Barta bounds for the 4fδ level of LiH³⁺ at R = 1.5

An electron in ℝ³ has H = −½Δ − 3/r_A − 1/r_B in atomic units, with A and B fixed 1.5 apart. With ξ = (r_A+r_B)/1.5 and η = (r_B−r_A)/1.5, 4fδ is ρ²e^(2iφ)f(ξ)g(η), in cylindrical ρ and φ, where f has no node and g has one node. We enclose its energy E without any integral.

Bounds are rounded outwards (lower ones down, upper ones up). Gaps come from the printed bounds.

For E = −(8/9)p², 2r_Ar_B(H−E) acts on fg as the sum of
X = −(ξ²−1)∂² − 6ξ∂ + p²(ξ²−1) − 6ξ and Y = −(1−η²)∂² + 6η∂ + p²(1−η²) − 3η.
X's lowest eigenvalue α and Y's second β grow with p and cancel at 4fδ, so α + β ≥ 0 at some p proves E ≥ −(8/9)p². Barta's inequality, applied between the nodes, keeps them within the ranges of Xf/f and Yg/g for trial functions with the right numbers of nodes. These ratios have poles unless Xf and Yg vanish at the nodes.

From below, take p = 0.7505, t = (ξ−1)/(ξ+1) in [0,1), and f = (ξ+1)^(0.998) e^(−0.7505ξ)h(t). Then Xf/f has the term (1.501×3.998 − 6)ξ ≥ 0.000998, and the rest is −4.4920 − 2.9920t − [t(1−t)²h″ + (3 − 3.006t − 2.996t²)h′]/h. Put h = exp(∫v dt) with v = 0.434. That makes the rest
−5.7940 − 1.8758t + 1.6770t² − 0.1884t³,
whose turning and end values are −5.7940 at t = 0, −6.3573 at 0.63 and −6.1811 at 1. Adding the ξ term's 0.000998, α ≥ −6.357.
Put g = (η−0.125)exp(∫v dη) with v = ℓ + (η−0.125)(0.047 − 0.004η), where ℓ ≈ 0.3810 has the least degree that makes Yg vanish at 0.125. Then Yg/g = 0.5633 − 3η − 0.5633η² − (1−η²)(0.1882 + 0.0276η − 0.0007η² − 0.0004η³ + (2×10⁻⁵)η⁴) + 6η(0.3751 + 0.0475η − 0.004η²) − (−6.0012 − 0.7699η − 0.094η² + 0.008η³), the last bracket coming from differentiating the factor (η−0.125). That is
6.3763 − 0.0073η + 0.0047η² − 0.0040η³ − 0.0008η⁴ − 0.0004η⁵ + (2×10⁻⁵)η⁶,
which runs from 6.3919 at η = −1 to 6.3686 at 1. So β ≥ 6.368, α + β ≥ 0.011, and E ≥ −(8/9)(0.7505)² ≥ −0.5007. Here and below, coefficients are shown rounded, but each step and value uses the exact ones.

From above, take p = 0.735, and f = (ξ+1)^(1.08) e^(−0.735ξ)h(t). Then Xf/f has the term (1.47×4.08 − 6)ξ ≤ −0.0024, and the rest is −4.828 − 3.326t − [t(1−t)²h″ + (3 − 2.78t − 3.16t²)h′]/h. Put h = exp(∫v dt) with v = 0.56. That makes the rest
−6.508 − 2.083t + 2.397t² − 0.314t³,
whose turning and end values are −6.508 at t = 0, −6.990 at 0.48 and −6.508 at 1. Adding the ξ term's −0.0024, α ≤ −6.51.
Put g = (η−0.13)exp(∫v dη) with v = ℓ + (η−0.13)(0.04), where ℓ ≈ 0.397 has the least degree that makes Yg vanish at 0.13. Then Yg/g = 0.540 − 3η − 0.540η² − (1−η²)(0.193 + 0.031η + 0.002η²) + 6η(0.392 + 0.04η) − (−6.023 − 0.793η − 0.08η²)
= 6.370 + 0.111η − 0.029η² + 0.031η³ + 0.002η⁴,
which runs from 6.201 at η = −1 to 6.486 at 1. So β ≤ 6.49, α + β ≤ −0.02, and E ≤ −(8/9)(0.735)² ≤ −0.480.

At p = 0.7505, α's floor −6.357 becomes −7.49 without the coefficient 0.434. At p = 0.7505, β's floor 6.368 becomes 5.08 with the node 0.125 at 0.075, 5.21 with the node 0.125 at 0.175, 6.07 without the coefficient 0.047 and 6.364 without the coefficient −0.004. Without (ξ+1)^(0.998), Xf/f would fall like −1.497ξ and give no bound.

Tuning p, the nodes and the polynomials in the two exponents, of the listed degrees in t and η, gives these bounds on E. It starts from a fit to the finite-difference results below. The slack is how far the floors lie under α and β at the true p.
degrees | lower | upper | gap/(−E) | slack under α, β | time
0, 1 | −0.548 | −0.399 | 30% | 1, 0.3 | 20 ms
0, 2 | −0.537 | −0.403 | 27% | 1, 0.009 | 40 ms
1, 3 | −0.500 | −0.485 | 3.0% | 0.02, 8×10⁻⁵ | 50 ms
1, 4 | −0.500 | −0.485 | 3.0% | 0.02, 1×10⁻⁵ | 70 ms
2, 5 | −0.49931 | −0.49899 | 0.064% | 0.003, <10⁻⁶ | 70 ms
3, 7 | −0.499209 | −0.499171 | 0.0076% | 0.0001, <10⁻⁶ | 80 ms
4, 9 | −0.4992059 | −0.4992040 | 0.00038% | 2×10⁻⁵, <10⁻⁶ | 0.1 s

Finite differences, uncertified, give E ≈ −0.499205 and α = −β ≈ −6.376, with g vanishing at η ≈ 0.125.